Bose–Hubbard model on the stacked triangular lattice at fixed chemical potential: moment bootstrap

Each site of the infinite stacked triangular lattice (triangular layers directly above one another) holds any number of bosons, n = b†b. A site has 6 in-plane bonds and 2 interlayer bonds.
H = −Σ_in-plane (b_i†b_j + h.c.) − 2 Σ_interlayer (b_i†b_j + h.c.) + 50 Σ n_i(n_i − 1) − 70 Σ n_i.
Bound e, the lowest energy per site over all particle numbers.

Bounds and proved ranges are rounded outwards (lower ends down, upper ends up). Gaps come from the rounded bounds.

For a first lower bound, dropping (b_i − b_j)†(b_i − b_j) ≥ 0 from every bond leaves 50n(n − 1) − 80n on each site. For n = 0, 1, 2, … this convex function starts 0, −80, −60, 60, so e ≥ −80.

Trial states give the upper bounds −70 from mean-field theory, which has n = 1; −70.119 from a product of clusters of 4 sites. A pair gas starts from n = 1 everywhere, with energy −70. Exciting a bond to the normalized first-order correction to its two sites costs Δ = 100, with matrix element τ = 2 and 4 on in-plane and interlayer bonds. Let ψ be the square root of a distribution that excites disjoint bonds with weight y² each, y = 0.02 and 0.04. As ψ ≥ 0 and no off-diagonal element of H is positive, other hops can be dropped, and a bond that is excited with probability w adds at most w(Δ − 2τ/y). The monomer–dimer recursion gives w ≥ 0.0003957 and 0.001584. With 3 and 1 bonds per site that adds at most −0.277, so e ≤ −70.277.

The bootstrap works with the moments of a large periodic lattice's ground state, which stays a ground state when averaged over the space group, complex conjugation and the global phase. Let 1 be a neighbour of site 0 across an in-plane bond and 2 be a neighbour across an interlayer bond, and average over the choices. Then
e = −70⟨n⟩ + 50⟨b†²b²⟩ − 6⟨b₀†b₁⟩ − 4⟨b₀†b₂⟩.
Minimizing this under constraints that the ground state obeys gives a lower bound. For any operators O, the matrix ⟨O†O′⟩ is positive (positivity), and ⟨[H, O]⟩ = 0 (stationarity). As no O can lower the energy, the matrix G(O, O′) = ½⟨O†[H, O′] + O′†[H, O]⟩ is positive too (stability). For example,
G(b, b) = 70⟨n⟩ − 100⟨b†²b²⟩ + 6⟨b₀†b₁⟩ + 4⟨b₀†b₂⟩
G(b†, b†) = −70 + 130⟨n⟩ + 100⟨b†²b²⟩ − 6⟨b₀†b₁⟩ − 4⟨b₀†b₂⟩
G(n, n) = 6⟨b₀†b₁⟩ + 4⟨b₀†b₂⟩
G(b², b²) = 40⟨b†²b²⟩ − 200⟨b†³b³⟩ + 12⟨b₀†²b₀b₁⟩ + 8⟨b₀†²b₀b₂⟩
G(b†b², b†b²) = −30⟨b†²b²⟩ − 230⟨b†³b³⟩ − 100⟨b†⁴b⁴⟩ + 12⟨b₀†²b₀b₁⟩ + 8⟨b₀†²b₀b₂⟩ + 6⟨b₀†³b₀²b₁⟩ + 4⟨b₀†³b₀²b₂⟩
G(b†², b†²) = −80 + 1040⟨n⟩ + 1160⟨b†²b²⟩ + 200⟨b†³b³⟩ − 24⟨b₀†b₁⟩ − 16⟨b₀†b₂⟩ − 12⟨b₀†²b₀b₁⟩ − 8⟨b₀†²b₀b₂⟩
G(b, b†b²) = −30⟨b†²b²⟩ − 100⟨b†³b³⟩ + 6⟨b₀†²b₀b₁⟩ + 4⟨b₀†²b₀b₂⟩

The first rung is positivity for the operators 1, b₀², b₀³, and b, b† and n on site 0 and its 8 neighbours. Later rungs add stationarity and stability, which grow with the moments in use, and these groups of operators with their adjoints (not counting any that the first rung has):
hops (16 operators): b_i†b_j, n_j on bonds at site 0
cubics (82 operators): b_i, n_i b_i, n_i b_j, b_i†b_j² on the hops' bonds
pairs (33 operators): b_i², b_i b_j there
quartics (49 operators): b_i†²b_i², b_i†²b_i b_j, n_i n_j there
integers: ⟨O†(n₀ − m)(n₀ − m − 1)O′⟩ is positive, for m = 0…3 and O of degree 2 or less
Each dual certificate is checked in interval arithmetic. Its residual is controlled by a priori bounds ⟨b†ᵏbᵏ⟩ ≤ 1.8, 1.5, 0.51, 0.14, … for k = 1, 2, …, which follow from G(bᵏ, bᵏ) ≥ 0.

Each row keeps the earlier constraints. Where there was a choice, the first column shows the gap that each candidate would leave, and the best was taken. Gaps to −70.277 are relative to the size of the best trial state's retained hopping energy, which is 0.554.
gap if added | added | moments | largest matrix | e ≥ | gap | seconds (other candidates excluded)
– | first rung | 15 | 10 | −84.501 | 2568% | 0.03
– | stationarity and stability | 27 | 10 | −84.501 | 2568% | 0.04
hops 566%, cubics 773%, pairs 2568%, quartics 655%, integers 1755% | hops | 156 | 26 | −73.412 | 566% | 0.2
cubics 506%, pairs 561%, quartics 20%, integers 566%* | quartics | 386 | 75 | −70.389 | 20% | 0.8
cubics 18%, pairs 20%, integers 19% | cubics | 1059 | 75 | −70.377 | 18% | 8
pairs 18%, integers 18% | integers | 1059 | 75 | −70.376 | 18% | 9
– | pairs | 1059 | 75 | −70.376 | 18% | 11
The last rung has 67 stationarity equations. Its gap is 281% without stability, 156%* without quartics, 20% without hops, 19% without cubics and still 18% without any one of integers, stationarity or pairs. An asterisk means that the solver stalled short of the optimum, and the entry is the best that was certified with those constraints or some of them.

Some optimal moments of the first and last rungs follow. They are uncertified, and quantities at an optimum use their unrounded values. Extremizing a moment on the last rung, with the energy held below the best trial state's, proves a range for it. A dash marks a first-rung moment that isn't in e, or a range that wasn't calculated.
moment | first rung | last rung | proved range
⟨n⟩ | 1.3000 | 0.9999 | 0.9979 to 1.0070
⟨b†²b²⟩ | 0.390 | 0.010 | 0.005 to 0.023
⟨b₀†b₁⟩ | 1.300 | 0.076 | 0.031 to 0.089
⟨b₀†b₂⟩ | 1.300 | 0.111 | –
⟨n₀n₁⟩ | – | 0.999 | –
⟨b†³b³⟩ | – | 0.00001 | –
At the last optimum, G(b, b†b²)² ≤ G(b, b) G(b†b², b†b²) reads 0.158² ≤ 69.9 × 0.629. The bounds leave open whether the density is exactly 1. In all, −70.376 ≤ e ≤ −70.277. Fitted to the last rung's moments, the operator A ≈ b₀ + 23.5n₀b₀ + 0.033 Σ_in-plane b_j − 0.95 Σ_interlayer b_j − 0.06n₀ Σ_in-plane b_j + 0.24n₀ Σ_interlayer b_j − 1.15 Σ_in-plane n_j b_j − 6.78 Σ_interlayer n_j b_j has ⟨A†A⟩ = 0.0017 before rounding, against 1.0 for its first term alone, so its square is a nearly tight constraint.

With stationarity, stability, hops, quartics and cubics added, at other chemical potentials:
coefficient of Σ n | e ≥ | trial state's e | ⟨n⟩
−20 | −20.47 | −20.27 | 0.971 to 1.002
−45 | −45.40 | −45.27 | 0.991 to 1.003
−95 | −100.14 | −98.80 | 1.22 to 1.68
−120 | −143.26 | −140.91 | 1.65 to 2.03